Casimir bounds for Fe₇ as a sulfide-bridged trigonal prism with one end capped

All 7 sites are Fe³⁺ (s = 5/2). H = Σ J Sᵢ·Sⱼ over 12 bonds (model values, cm⁻¹):
J = 250 on 1–2, 1–3, 1–4, 2–3, 2–4, 3–4, 5–6, 5–7, 6–7
J = 200 on 2–5, 3–6, 4–7
Bound E₀, the lowest of its 279,936 energies, by splitting H into solvable pieces.

Bounds are rounded outwards (lower ones down, upper ones up). Gaps, the slack and its shares come from the printed numbers.

If H is a sum of pieces, E₀ is at least the sum of their lowest eigenvalues. S(A) sums the spins on the sites A, so S(A)² = Σ s(s+1) + 2Σ Sᵢ·Sⱼ. Two such spins of sizes a and b, coupled to c (written a ⊗ b → c), have S(A)·S(B) = [c(c+1) − a(a+1) − b(b+1)]/2. Images are under the 6 symmetries generated by (3 4)(6 7) and (2 3)(5 6).

Minimizing each bond, E₀ ≥ −9×250×(5/2)×(5/2 + 1) − 3×200×(5/2)×(5/2 + 1) = −24937.5. That would need S₂·S(1,3,4,5) = −4×8.75 = −35, below its minimum −27.5.

A star is a site with some of its neighbours. A linear program shares the couplings among stars:
  75 S₂·S(1,3,4,5) ≥ −75×(5/2)×(10 + 1) = −2062.5; likewise S₃·S(1,2,4,6) and S₄·S(1,2,3,7)
  125 S₁·S(2,3,4) ≥ −125×(5/2)×(15/2 + 1) = −2656.25
  50 S₂·S(1,3,4) ≥ −50×(5/2)×(15/2 + 1) = −1062.5; likewise S₃·S(1,2,4) and S₄·S(1,2,3)
  125 S₅·S(2,6,7) ≥ −125×(5/2)×(15/2 + 1) = −2656.25; likewise S₆·S(3,5,7) and S₇·S(4,5,6)
Pairs in several pieces get their full J: 125 + 75 + 50 = 250 on 1–2; 2×75 + 2×50 = 250 on 2–3; 125 + 75 = 200 on 2–5; 2×125 = 250 on 5–6 (and pairs equivalent by symmetry). So E₀ ≥ −3×2062.5 − 2656.25 − 3×1062.5 − 3×2656.25 = −20000. No weights do better: ⟨Sᵢ·Sⱼ⟩ = −85/12 on 1–2, 1–3, 1–4, 2–3, 2–4, 3–4; −6.25 on 2–5, 3–6, 4–7; −7.5 on 5–6, 5–7, 6–7 obeys all such inequalities at this energy. But it makes S(1,2,3,4)² = 35 + 2×(−6×85/12) = −50, below its minimum 0.

Adding triangles and tetrahedra:
  125 S(1,2,3,4)² ≥ 0
  125 S(5,6,7)² ≥ 125×(1/2)×(3/2) = 93.75
  200 S₂·S₅ ≥ −200×(5/2)×(5/2 + 1) = −1750; likewise S₃·S₆ and S₄·S₇
Subtract the squares' s(s+1) terms, 875×8.75 = 7656.25. So E₀ ≥ 93.75 − 3×1750 − 7656.25 = −12812.5. Bicliques such as S(1,2)·S(3,4) gain nothing.

S(A)², S(B)² and S(A)·S(B) commute, so mixed pieces are solvable too, bonded or not:
  8 S(1…7)² ≥ 8×(1/2)×(3/2) = 6
  80 S₂·S(1,3,4,5) + 17 S(1,3,4,5)² is least at 5/2 ⊗ 5 → 5/2: 80×(−15) + 17×30 = −690 [3 images]
  −56 S₅·S(1,3,4) + 20 S(1,3,4)² is least at 5/2 ⊗ 7/2 → 6: −56×8.75 + 20×15.75 = −175 [3 images]
  84 S₅·S(2,6,7) + 19 S(2,6,7)² is least at 5/2 ⊗ 11/2 → 3: 84×(−16.25) + 19×35.75 = −685.75 [3 images]
  6 S₁·S(2,5) + 10 S(2,5)² is least at 5/2 ⊗ 1 → 3/2: 6×(−3.5) + 10×2 = −1 [3 images]
  −32 S₂·S(6,7) + 14 S(6,7)² is least at 5/2 ⊗ 2 → 9/2: −32×5 + 14×6 = −76 [3 images]
Pairs in several pieces get their full J: 80 + 2×40 + 2×34 + 16 + 6 = 250 on 1–2; 34 + 16 + 6 − 56 = 0 on 1–5; 2×80 + 40 + 34 + 16 = 250 on 2–3; 84 + 80 + 20 + 16 = 200 on 2–5; 38 + 34 + 16 − 32 − 56 = 0 on 2–6; 2×84 + 38 + 28 + 16 = 250 on 5–6 (and pairs equivalent by symmetry). Subtract the squares' s(s+1) terms, 755×8.75 = 6606.25. So E₀ ≥ 6 − 3×690 − 3×175 − 3×685.75 − 3×1 − 3×76 − 6606.25 = −11483.5.

Any state's mean energy bounds E₀ from above. A collinear state with 3, 4, 5 down frustrates 1–2, 3–4, 6–7 and gives −6×1562.5 − 3×1250 + 3×1562.5 = −8437.5. In a coupled state Sᵢ acts as gᵢS(A) (projection theorem), with g = 1 at first. Joining A to B adds the energy K times the product S(A)·S(B), where K = Σ J gᵢgⱼ over the bonds between them:
  Align S(1,5) to 5: g = 1/2.
  Align S(4,6) to 5: g = 1/2.
  S₃ with S(4,6), 5/2 ⊗ 5 → 5/2: product (8.75 − 8.75 − 30)/2 = −15, K = 250×(1/2) + 200×(1/2) = 225, energy −3375; g scales by (8.75 − 15)/8.75 = −5/7 and 12/7.
  S(3,4,6) with S₇, 5/2 ⊗ 5/2 → 1: product (2 − 8.75 − 8.75)/2 = −7.75, K = 200×(6/7) + 250×(6/7) = 2700/7, energy −20925/7; g scales by 1/2 and 1/2.
  S(1,5) with S₂, 5 ⊗ 5/2 → 5/2: product (8.75 − 30 − 8.75)/2 = −15, K = 250×(1/2) + 200×(1/2) = 225, energy −3375; g scales by (30 − 15)/8.75 = 12/7 and −5/7.
  S(1,2,5) with S(3,4,6,7), 5/2 ⊗ 1 → 3/2: product (3.75 − 8.75 − 2)/2 = −3.5, K = 250×(−5/14)×(6/7) + 2×250×(3/7)×(6/7) + 250×(−5/7)×(−5/14) + 250×(−5/7)×(3/7) + 250×(1/2)×(6/7) = 9875/49, energy −9875/14.
So E₀ ≤ −2×3375 − 20925/7 − 9875/14 < −10444, with S = 3/2.

method | certified E₀ | relative gap to −10977
12 bonds | ≥ −24938 | 127%
+ 49 stars | ≥ −20000 | 82%
+ 6 triangles and tetrahedra | ≥ −12813 | 17%
+ 6 bicliques | ≥ −12813 | 17%
16 pieces as above | ≥ −11484 | 4.6%
best mixed pieces found (<0.1 s) | ≥ −11472 | 4.5%
SDP, ⟨O†O⟩ ≥ 0 for O linear in the spins (6 moments, <0.1 s) | ≥ −12713 | 16%
SDP, O quadratic (56 moments, <0.1 s) | ≥ −11265 | 2.6%
collinear | ≤ −8437 | 23%
coupled | ≤ −10444 | 4.9%
matrix-product state (54 multiplets kept, S = 1/2, 0.7 s) | ≤ −10977 | 0

Uncertified ⟨Sᵢ·Sⱼ⟩, averaged over images, in the matrix-product state (coupled state in brackets): −2.67 (−2.57) on 1–2, −2.59 (−2.44) on 2–3, −6.96 (−7.21) on 2–5, −3.80 (−3.14) on 5–6. The last split's slack, −10977 + 11483.5 = 506.5, divides among its pieces by how far their means in that state (from unrounded correlations) exceed their minima:
piece | mean | minimum | share with images
−56 S₅·S(1,3,4) + 20 S(1,3,4)² | −125 | −175 | 30%
−32 S₂·S(6,7) + 14 S(6,7)² | −42 | −76 | 20%
80 S₂·S(1,3,4,5) + 17 S(1,3,4,5)² | −658 | −690 | 19%
84 S₅·S(2,6,7) + 19 S(2,6,7)² | −655.6 | −685.75 | 18%
6 S₁·S(2,5) + 10 S(2,5)² | 21.6 | −1 | 13%
8 S(1…7)² | 6 | 6 | 0%